Ground-state bootstrap of a soft mode with three components

On the whole of ℝ³, with ħ = 1, H = ½(p_x² + p_y² + p_z²) + V and
  V = 0.5(x² + y² + z²) − 0.25(x² + y² + z²)² − 3(x²y² + x²z² + y²z²) + 0.5(x² + y² + z²)³ + 0.25xyz.
Bound the ground energy E₀ on both sides.

Bounds, including derived ones, are rounded outwards (lower ones down, upper ones up). Widths, growth factors and percentages come from the printed numbers, and keep two significant digits.

Expanded, V = 0.5x⁶ + 1.5x⁴y² + 1.5x⁴z² + 1.5x²y⁴ + 3x²y²z² + 1.5x²z⁴ + 0.5y⁶ + 1.5y⁴z² + 1.5y²z⁴ + 0.5z⁶ − 0.25x⁴ − 3.5x²y² − 3.5x²z² − 0.25y⁴ − 3.5y²z² − 0.25z⁴ + 0.25xyz + 0.5x² + 0.5y² + 0.5z². The ground state is invariant under (y, z) → (−y, −z), (x, z) → (−x, −z), (y, z) → (z, y) and (x, y) → (y, x). The partial derivatives of V are
  V_x = 3x⁵ + 6x³y² + 6x³z² + 3xy⁴ + 6xy²z² + 3xz⁴ − x³ − 7xy² − 7xz² + 0.25yz + x
  V_y = 3x⁴y + 6x²y³ + 6x²yz² + 3y⁵ + 6y³z² + 3yz⁴ − 7x²y − y³ − 7yz² + 0.25xz + y
  V_z = 3x⁴z + 6x²y²z + 6x²z³ + 3y⁴z + 6y²z³ + 3z⁵ − 7x²z − 7y²z − z³ + 0.25xy + z
Stationarity, ⟨[H, O]⟩ = 0, gives
  O = xp_x: ⟨p_x²⟩ = 3⟨x⁶⟩ + 6⟨x⁴y²⟩ + 6⟨x⁴z²⟩ + 3⟨x²y⁴⟩ + 6⟨x²y²z²⟩ + 3⟨x²z⁴⟩ − ⟨x⁴⟩ − 7⟨x²y²⟩ − 7⟨x²z²⟩ + 0.25⟨xyz⟩ + ⟨x²⟩
So E₀ = ⟨ε⟩, with ε = 2x⁶ + 6x⁴y² + 6x⁴z² + 6x²y⁴ + 12x²y²z² + 6x²z⁴ + 2y⁶ + 6y⁴z² + 6y²z⁴ + 2z⁶ − 0.75x⁴ − 10.5x²y² − 10.5x²z² − 0.75y⁴ − 10.5y²z² − 0.75z⁴ + 0.625xyz + x² + y² + z².

Every state has ⟨O†O⟩ ≥ 0, and the ground state also has ⟨O†[H, O]⟩ ≥ 0, as O cannot lower its energy. For O = ∂_x + W, with a polynomial W, these are ⟨P⟩ ≥ 0 and ⟨N⟩ ≥ 0, where
  P = xV_x + W² − W_x, N = ½V_xx − 2WV_x + 0.5|∇W|², and likewise in the other variables.

From below:
  O = ∂_x + 0.96x + 0.07yz + 0.75x³ − 0.1xy² − 0.1xz²: P₁ = 3.5625x⁶ + 5.85x⁴y² + 5.85x⁴z² + 3.01x²y⁴ + 6.02x²y²z² + 3.01x²z⁴ + 0.105x³yz − 0.014xy³z − 0.014xyz³ + 0.44x⁴ − 7.192x²y² − 7.192x²z² + 0.0049y²z² + 0.3844xyz − 0.3284x² + 0.1y² + 0.1z² − 0.96
  O = ∂_y + 0.96y + 0.07xz − 0.1x²y + 0.75y³ − 0.1yz²: P₂ = 3.01x⁴y² + 5.85x²y⁴ + 6.02x²y²z² + 3.5625y⁶ + 5.85y⁴z² + 3.01y²z⁴ − 0.014x³yz + 0.105xy³z − 0.014xyz³ − 7.192x²y² + 0.0049x²z² + 0.44y⁴ − 7.192y²z² + 0.3844xyz + 0.1x² − 0.3284y² + 0.1z² − 0.96
  O = ∂_z + 0.96z + 0.07xy − 0.1x²z − 0.1y²z + 0.75z³: P₃ = 3.01x⁴z² + 6.02x²y²z² + 5.85x²z⁴ + 3.01y⁴z² + 5.85y²z⁴ + 3.5625z⁶ − 0.014x³yz − 0.014xy³z + 0.105xyz³ + 0.0049x²y² − 7.192x²z² − 7.192y²z² + 0.44z⁴ + 0.3844xyz + 0.1x² + 0.1y² − 0.3284z² − 0.96
  ε − 0.5P₁ − 0.5P₂ − 0.5P₃ = 0.21875x⁶ + 1.57x⁴y² + 1.57x⁴z² + 1.57x²y⁴ + 2.97x²y²z² + 1.57x²z⁴ + 0.21875y⁶ + 1.57y⁴z² + 1.57y²z⁴ + 0.21875z⁶ − 0.0385x³yz − 0.0385xy³z − 0.0385xyz³ − 0.97x⁴ − 3.31045x²y² − 3.31045x²z² − 0.97y⁴ − 3.31045y²z² − 0.97z⁴ + 0.0484xyz + 1.0642x² + 1.0642y² + 1.0642z² + 1.44
This equals 1.4 + Σ vᵀGv, where the positive pivots of G's Gaussian elimination show that it is a sum of squares:
  v = (xyz, z², y², x², 1), G = [0.2082, −0.01925, −0.01925, −0.01925, 0.0242; −0.01925, 0.0082, 0.007575, 0.007575, −0.0149; −0.01925, 0.007575, 0.0082, 0.007575, −0.0149; −0.01925, 0.007575, 0.007575, 0.0082, −0.0149; 0.0242, −0.0149, −0.0149, −0.0149, 0.04], pivots ≈ 0.21, 0.0064, 0.0012, 9.2×10⁻⁴, 0.010
  v = (xz², xy², x³, x), G = [0.8272, 0.4603, 0.3714, −0.8314; 0.4603, 0.8272, 0.3714, −0.8314; 0.3714, 0.3714, 0.21875, −0.4891; −0.8314, −0.8314, −0.4891, 1.094], pivots ≈ 0.83, 0.57, 0.0045, 3.5×10⁻⁴
  v = (yz², y³, x²y, y), G = [0.8272, 0.3714, 0.4603, −0.8314; 0.3714, 0.21875, 0.3714, −0.4891; 0.4603, 0.3714, 0.8272, −0.8314; −0.8314, −0.4891, −0.8314, 1.094], pivots ≈ 0.83, 0.052, 0.049, 3.5×10⁻⁴
  v = (z³, y²z, x²z, z), G = [0.21875, 0.3714, 0.3714, −0.4891; 0.3714, 0.8272, 0.4603, −0.8314; 0.3714, 0.4603, 0.8272, −0.8314; −0.4891, −0.8314, −0.8314, 1.094], pivots ≈ 0.22, 0.20, 0.049, 3.5×10⁻⁴
Hence E₀ ≥ 1.4.

From above:
  O = ∂_x + 4.2x: N₄ = −25.2x⁶ − 50.4x⁴y² − 50.4x⁴z² − 25.2x²y⁴ − 50.4x²y²z² − 25.2x²z⁴ + 15.9x⁴ + 67.8x²y² + 67.8x²z² + 1.5y⁴ + 3y²z² + 1.5z⁴ − 2.1xyz − 9.9x² − 3.5y² − 3.5z² + 9.32
  O = ∂_y + 4.2y: N₅ = −25.2x⁴y² − 50.4x²y⁴ − 50.4x²y²z² − 25.2y⁶ − 50.4y⁴z² − 25.2y²z⁴ + 1.5x⁴ + 67.8x²y² + 3x²z² + 15.9y⁴ + 67.8y²z² + 1.5z⁴ − 2.1xyz − 3.5x² − 9.9y² − 3.5z² + 9.32
  O = ∂_z + 4.2z: N₆ = −25.2x⁴z² − 50.4x²y²z² − 50.4x²z⁴ − 25.2y⁴z² − 50.4y²z⁴ − 25.2z⁶ + 1.5x⁴ + 3x²y² + 67.8x²z² + 1.5y⁴ + 67.8y²z² + 15.9z⁴ − 2.1xyz − 3.5x² − 3.5y² − 9.9z² + 9.32
  −ε − 0.09N₄ − 0.09N₅ − 0.09N₆ = 0.268x⁶ + 0.804x⁴y² + 0.804x⁴z² + 0.804x²y⁴ + 1.608x²y²z² + 0.804x²z⁴ + 0.268y⁶ + 0.804y⁴z² + 0.804y²z⁴ + 0.268z⁶ − 0.951x⁴ − 1.974x²y² − 1.974x²z² − 0.951y⁴ − 1.974y²z² − 0.951z⁴ − 0.058xyz + 0.521x² + 0.521y² + 0.521z² − 2.5164
This equals −3.3 + Σ vᵀGv:
  v = (z², y², x², 1), G = [0.175, 0.16085, 0.165, −0.3595; 0.16085, 0.175, 0.165, −0.3595; 0.165, 0.165, 0.175, −0.3595; −0.3595, −0.3595, −0.3595, 0.7836], pivots ≈ 0.18, 0.027, 0.013, 0.011
  v = (xz², xy², x³, yz, x), G = [0.282, 0.26, 0.259, 0, −0.57; 0.26, 0.282, 0.259, 0, −0.57; 0.259, 0.259, 0.268, 0, −0.563; 0, 0, 0, 0.0363, −0.029; −0.57, −0.57, −0.563, −0.029, 1.24], pivots ≈ 0.28, 0.042, 0.020, 0.036, 0.0017
  v = (yz², y³, x²y, y), G = [0.29, 0.2575, 0.272, −0.583; 0.2575, 0.268, 0.261, −0.563; 0.272, 0.261, 0.286, −0.582; −0.583, −0.563, −0.582, 1.24], pivots ≈ 0.29, 0.039, 0.021, 0.0081
  v = (z³, y²z, x²z, z), G = [0.268, 0.257, 0.261, −0.563; 0.257, 0.289, 0.272, −0.583; 0.261, 0.272, 0.286, −0.582; −0.563, −0.583, −0.582, 1.24], pivots ≈ 0.27, 0.043, 0.021, 0.0070
Hence E₀ ≤ 3.3.

Give weight 1 to x, y and z and weight 3 to each momentum. Both conditions, for all O up to a total weight, and stationarity, for products of two such O, form a semidefinite program in the moments. Its least and greatest ⟨H⟩ bound E₀, and its duals are checked exactly. The width between the bounds is relative to the zero-point energy, E₀ − min V ≈ 2.20.

constraints | free moments | lower | upper | width | seconds
⟨V⟩ with position moments only | 8 | −0.4638 | none | — | 0.03
weight 3, without ⟨O†[H, O]⟩ ≥ 0 | 8 | 1.44 | none | — | 0.06
weight 3 (23 operators) | 11 | 1.44 | 3.00 | 0.71 | 0.08
weight 4 (47 operators) | 22 | 1.61 | 1.98 | 0.17 | 0.2
weight 5 (86 operators) | 38 | 1.7329 | 1.770 | 0.017 | 0.5
weight 6 (150 operators) | 59 | 1.73908 | 1.7415 | 0.0011 | 1
weight 7 (249 operators) | 92 | 1.7396316 | 1.7396453 | 6.2×10⁻⁶ | 5
weight 8 (393 operators) | 137 | 1.73963537 | 1.73963566 | 1.3×10⁻⁷ | 30

Trial states give E₀ ≤ 1.753 (Hartree product) and E₀ ≤ 1.73963583 (24 oscillator states a variable). The bootstrap's upper bound passes the first at weight 6.

With constraints left out at weight 6, each bound's distance from the opposite end of the best interval, [1.73963537, 1.73963566], grows by the factor in brackets:

restriction | lower | upper
momenta appear in no product | 1.708 (×57) | 2.84 (×590)
no O above weight 3 mixes variables | 1.54 (×360) | 2.66 (×490)
no O above weight 3 mixes three variables | 1.7385 (×2.0) | 1.753 (×7.2)
⟨O†[H, O]⟩ ≥ 0 only to weight 5, stationarity kept | 1.7339 (×10) | 1.7465 (×3.7)
⟨O†O⟩ only to weight 5 | 1.7377 (×3.5) | 1.752 (×6.6)

The same constraints bound other means. The further columns are uncertified.

mean of | certified at weight 6 | a loose optimum at weight 3, without ⟨O†[H, O]⟩ ≥ 0 | Hartree product state
x² | [0.2992, 0.3003] | 0.3391 | 0.30
x²y² | [0.08578, 0.08654] | 0.14 | 0.087
x⁴ | [0.22750, 0.22817] | 0.2684 | 0.22
p_x² | [0.8991, 0.9005] | 0.83 | 0.91

The loose optimum has ⟨x⁴⟩/⟨x²⟩² = 2.33, while the true ratio is in [2.522, 2.549]. The variance of x is at least 0.299, so the dipole sum rule makes its polarizability at least 4 × 0.299² ≥ 0.357. A Gaussian with variances 0.26, 0.26 and 0.26 gives E₀ ≤ 1.894, above the best upper bound by 7.0% of the zero-point energy.